Twelve spin-polarized electrons on Haldane's sphere at 2l = 22 with Coulomb repulsion in the n = 2 level

N = 12 spin-polarized electrons share the 23 orbitals of one Landau level on a sphere, a finite shell with l = 11. That is the value 2l = 2 N − 2 of the composite-fermion liquid ν = 1/2 state. With n_m the number of pairs of angular momentum 2l − m (m odd), and Haldane's pseudopotentials V_m as coefficients,
H = 0.436 n₁ + 0.3984 n₃ + 0.3397 n₅ + 0.2741 n₇ + 0.2421 n₉ + 0.2224 n₁₁ + 0.2093 n₁₃ + 0.2002 n₁₅ + 0.1941 n₁₇ + 0.1902 n₁₉ + 0.1881 n₂₁.
These are the rounded values for 1/r (in units of e²/εℓ) in the n = 2 Landau level, with r the chord in magnetic lengths ℓ and radius √9. There is no neutralizing background. Bound the ground-state energy E.

Bounds are rounded outwards (lower ones down, upper ones up), and the certificate's constant down. Gaps come from the printed numbers.

The 11 numbers n_m ≥ 0 sum to 66. Spread evenly over the pair states they give 20.174, the mean energy of all 1,352,078 states. The occupations 11100000000111111111000 of the L_z orbitals give E ≤ 19.600. An unrestricted determinant (0.1 s) gives E ≤ 19.582. The best vector in 32,540 occupation states (4 s) gives E ≤ 19.483. Gaps to the best upper bound are given as shares of the 0.691 gained below that mean.

Minimizing ⟨H⟩ over mean n_m, under conditions that every state obeys, bounds E from below. The rank-k density multipole has the square G_k = 12 + 2 Σ R_k(m) n_m ≥ 0, where the 6j symbol in R_k(m) = 23(−1)^m{11 11 22−m; 11 11 k} makes it a polynomial in x = (22 − m)(23 − m)/264 − 1: R₁ = x, R₂ = (264 x² + x − 88)/175. The eleven holes form h_m = n_m − (1/23) w_m ≥ 0 pairs in a channel of w_m states, so n₁ ≥ 43/23, n₃ ≥ 39/23, n₅ ≥ 35/23 and so on.
With G₁ alone, the minimum 18.090 has n₇ = 66, where R₁ ≈ −0.091 and G₁ = 0. Dually, with rounded multipliers, every V_m ≥ 0.2873 + 0.1457 R₁, and Σ R_k n_m ≥ −6, so E ≥ 66·0.2873 − 6·0.1457 ≥ 18.087.
With G₁ and G₂ alone, the minimum 18.945 has n₁ ≈ 16.54, n₉ = 44.99 and n₂₁ ≈ 4.47, where R₂ ≈ 0.350, −0.359, 0.977 and G₁ = G₂ = 0. Dually, again with rounded multipliers, every V_m ≥ 0.3048 + 0.1565 R₁ + 0.0394 R₂, so E ≥ 66·0.3048 − 6·0.1959 ≥ 18.941.
With G₁, …, G₅ alone, the minimum 19.056 has n₁ ≈ 14.99, n₇ ≈ 26.77, n₉ ≈ 3.37 and n₁₃ ≈ 20.88, where R₅ ≈ −0.463, −0.139, −0.354, 0.281 and G₁ = G₂ = G₅ = 0.
With G₁, …, G₆ alone, the minimum 19.196 has n₁ ≈ 12.87, n₃ ≈ 4.65, n₇ ≈ 22.61, n₁₁ ≈ 10.40, n₁₃ ≈ 14.74 and n₂₁ ≈ 0.731, where R₆ ≈ −0.443, 0.356, −0.295, 0.340, 0.038, 0.841 and G₁ = G₂ = G₄ = G₅ = G₆ = 0.
Each row gives the bound, and the multipole that its minimum violates most, both from unrounded n_m.
conditions | E ≥ | gap | worst multipole | time
G_k, k ≤ 1 | 18.090 | 202% | G₂ = −53 | <1 ms
G_k, k ≤ 2 | 18.945 | 78% | G₅ = −43 | <1 ms
G_k, k ≤ 3 | 18.945 | 78% | G₅ = −43 | <1 ms
G_k, k ≤ 4 | 18.945 | 78% | G₅ = −43 | <1 ms
G_k, k ≤ 5 | 19.056 | 62% | G₆ = −15 | <1 ms
G_k, k ≤ 6 | 19.196 | 42% | G₁₀ = −12 | 1 ms
G_k, k ≤ 8 | 19.205 | 40% | G₁₀ = −13 | 2 ms
G_k, k ≤ 10 | 19.230 | 37% | G₁₄ = −8.7 | 2 ms
G_k, k ≤ 12 | 19.230 | 37% | G₁₄ = −8.7 | 3 ms
G_k, k ≤ 16 | 19.233 | 36% | all ≥ 0 | 6 ms
all G_k, holes | 19.245 | 34% | all ≥ 0 | 8 ms
Onsager's choice, subtracting the potential's own multipole expansion, gives 18.346 (gap 165%).

A rounded certificate for the full linear program subtracts
0.08911 G₁ + 0.01486 G₂ + 0.01659 G₅ + 0.00864 G₆ + 0.00122 G₇ + 0.00329 G₁₀ + 0.00326 G₁₉ + 0.01521 h₁₇ + 0.03368 h₁₉ + 0.02986 h₂₁
from H, leaving the constant −1.62223 and pair energies ≥ 0.31616. So E ≥ 66·0.31616 − 1.62223 ≥ 19.244. The best trial state's excess of 0.239 over that sits, by unrounded values, in G₅ (29%), G₆ (18%), h₁₇ (12%), h₁₉ (11%), G₂ (10%) and G₁₀ (9%), with the other 11% in smaller terms. The unrounded certificate, which isn't printed, proves the stronger 19.245.

For cubic O, O†O + OO† has no three-body part, so it constrains the n_m too. Its positivity for O = a†a†a† (T1: 29 blocks up to 4×4, 50 ms) gives 19.376 (gap 15%). Adding O = a†a†a (T2: 33 blocks up to 11×11, 0.1 s) gives 19.419 (gap 9.3%). In all, 19.419 ≤ E ≤ 19.483, with the lower bound from the run with T2, whose own certificate isn't printed.

The mean n_m for m ≤ 19 at each optimum, and the structure factor from all the unrounded n_m (uncertified):
m | x | spread evenly | linear program | + T1, T2 | best trial
1 | 0.75 | 11.22 | 13.03 | 10.91 | 10.36
3 | 0.44 | 10.17 | 3.27 | 6.74 | 7.54
5 | 0.16 | 9.13 | 4.09 | 5.89 | 7.11
7 | −0.09 | 8.09 | 16.20 | 12.26 | 10.15
9 | −0.31 | 7.04 | 5.14 | 8.31 | 9.28
11 | −0.50 | 6.00 | 11.24 | 8.76 | 8.00
13 | −0.66 | 4.96 | 9.46 | 5.86 | 5.74
15 | −0.79 | 3.91 | 2.66 | 4.09 | 4.19
17 | −0.89 | 2.87 | 0.48 | 2.04 | 2.30
19 | −0.95 | 1.83 | 0.30 | 0.84 | 1.10
G_k/12 for k = 1, …, 12, linear program: 0, 0, 2.32, 0.07, 0, 0, 0, 1.20, 0.65, 0, 0.86, 1.42.
+ T1, T2: 0.00, 0.10, 1.56, 0.37, 0.21, 0.29, 0.58, 0.74, 0.52, 0.40, 0.61, 0.95.
Best trial: 0.00, 0.13, 1.38, 0.37, 0.35, 0.42, 0.64, 0.58, 0.55, 0.54, 0.62, 0.71.

Adding ⟨H⟩ ≤ 19.483 and extremizing each quantity proves that every ground state has 9.41 ≤ ⟨n₁⟩ ≤ 11.89, 5.37 ≤ ⟨n₃⟩ ≤ 9.36, 11.84 ≤ ⟨G₃⟩ ≤ 19.72 and G₁ ≤ 0.796. As L(L + 1) = 132 G₁, its angular momentum is L ≤ 9, out of a possible 66.